Consistent marginals for a spin-½ Heisenberg strip with three sites, one square and one pendant spin per cell

Each cell n ∈ ℤ has spins aₙ, bₙ and cₙ of length ½ (ħ = 1), and

H = Σₙ [aₙ·bₙ + aₙ·cₙ + cₙ·aₙ₊₂ + cₙ·cₙ₊₁].

Bound the ground-state energy per cell, e, by requiring a cluster's density matrix to look translation invariant.

Gaps and percentages come from the printed, rounded numbers, unless stated otherwise.

On the consecutive sites c₁, a₂, b₂, c₂, a₃ (written c₁…a₃), sharing each term equally among its copies gives

K = a₂·b₂ + a₂·c₂ + c₁·a₃ + c₁·c₂,

whose translates add up to H. The sectors of K begin at −1.9279 for total spin ½ (5 multiplets), −0.809 for 3/2 (4) and 1 for 5/2 (1). The lowest is a root of 4λ³ + 8λ² − λ − 3. So e ≥ −1.9279 (bounds are verified and rounded outwards). Averaged over translations, the true state has the same reduced density matrix (marginal) on c₁a₂ and c₂a₃, and minimizing ⟨K⟩ under that condition raises the bound to −1.8808. To see what matters, each row below requires one more operator to have the same mean on all its copies in the cluster. Each was picked for its gain and simplicity, from up to 13 tried at that step.

operator | copies' means in the previous optimal density matrix | e ≥ | part of the full gain so far
cₙ·aₙ₊₁ | 0.14, 0.22 | −1.8808 | 100%

The multipliers of these conditions add terms that cancel between translates. Rounded, they give the certificate

K′ = a₂·b₂ + a₂·c₂ + c₁·a₃ + c₁·c₂ − c₁·a₂ + c₂·a₃.

The sectors of K′ begin at −1.8820 for total spin ½, −1.077 for 3/2 and 1 for 5/2. So e ≥ −1.8820. The last row's −1.8808 uses the multipliers before rounding, in a separate certificate.

On c₁…c₃, equal shares give −1.777, and equal marginals on c₁…c₂ and c₂…c₃ give −1.641.

operator | copies' means in the previous optimal density matrix | e ≥ | part of the full gain so far | lost if only this row is dropped (from unrounded values)
aₙ·bₙ | −0.69, −0.27 | −1.673 | 76% | 42%
aₙ·cₙ | −0.42, −0.27 | −1.659 | 87% | 5%
(cₙ·aₙ₊₁)(bₙ₊₁·cₙ₊₁) | 0.055, 0.071 | −1.649 | 94% | 5%
(cₙ·bₙ₊₁)(aₙ₊₁·cₙ₊₁) | 0.162, 0.125 | −1.647 | 96% | 0.4%
cₙ·aₙ₊₁ | 0.192, 0.211 | −1.645 | 97% | 4%
cₙ·bₙ₊₁ | −0.255, −0.226 | −1.642 | 99% | 2%

Rounded, the multipliers of these conditions give

K″ = 0.1 a₂·b₂ + 0.9 a₃·b₃ + 0.3 a₂·c₂ + 0.7 a₃·c₃ + c₁·a₃ + 0.5 c₁·c₂ + 0.5 c₂·c₃ − 0.9 (c₁·a₂)(b₂·c₂) + 0.9 (c₂·a₃)(b₃·c₃) + 0.1 (c₁·b₂)(a₂·c₂) − 0.1 (c₂·b₃)(a₃·c₃) − 0.7 c₁·a₂ + 0.7 c₂·a₃ − 0.2 c₁·b₂ + 0.2 c₂·b₃.

The sectors of K″ begin at −1.646 for total spin ½, −1.635 for 3/2, −1.178 for 5/2 and 1 for 7/2. So e ≥ −1.646. The last row's −1.642 uses the multipliers before rounding, and the full −1.641 uses all the conditions, in separate certificates.

Matrix-product states of bond dimension χ give e ≤ −1.309 (χ = 2), −1.465 (χ = 4), −1.482 (χ = 8), −1.489 (χ = 16) and −1.491 (χ = 32). The best product state found has −1.000, so the correlation energy is about 0.491. The table's three lower bounds impose no condition, equal means for the terms of H, and equal marginals. The gap from the third to −1.491 is given relative to the correlation energy.

best cluster tried of each length | states | no condition | terms of H | marginals | gap | time
c₁…a₃ | 32 | −1.9279 | −1.9279 | −1.8808 | 79% | 0.05 s
b₁…a₃ | 64 | −1.9279 | −1.9279 | −1.8808 | 79% | 0.07 s
c₁…c₃ | 128 | −1.777 | −1.656 | −1.641 | 31% | 0.05 s
c₁…a₄ | 256 | −1.650 | −1.599 | −1.581 | 18% | 0.08 s
b₁…a₄ | 512 | −1.650 | −1.599 | −1.554 | 13% | 0.1 s
b₁…b₄ | 1024 | −1.666 | −1.594 | −1.549 | 12% | 0.4 s
c₁…a₅ | 2048 | −1.622 | −1.571 | −1.547 | 11% | 1 s
a₁…c₄ | 4096 | −1.676 | −1.579 | −1.547 | 11% | 9 s

Hence −1.547 ≤ e ≤ −1.491. The lower bound comes from the marginals on c₁…a₅, by a separate certificate that is not printed. On a₁…c₄, operators outside H close 36% of the gap left at −1.579.

uncertified mean | optimum on 5 spins | on 12 | trial state
aₙ·bₙ | −0.517 | −0.578 | −0.573
aₙ·cₙ | −0.456 | −0.294 | −0.283
cₙ·aₙ₊₂ | −0.456 | −0.294 | −0.283
cₙ·cₙ₊₁ | −0.451 | −0.381 | −0.353
cₙ·aₙ₊₁ | 0.195 | 0.188 | 0.181

The optimum has entropy 1.00 bits on c₁…a₃ but 1.80 on c₁a₂, a drop that no translation-invariant state can have. On a₁…c₄ the drop is 1.5 bits.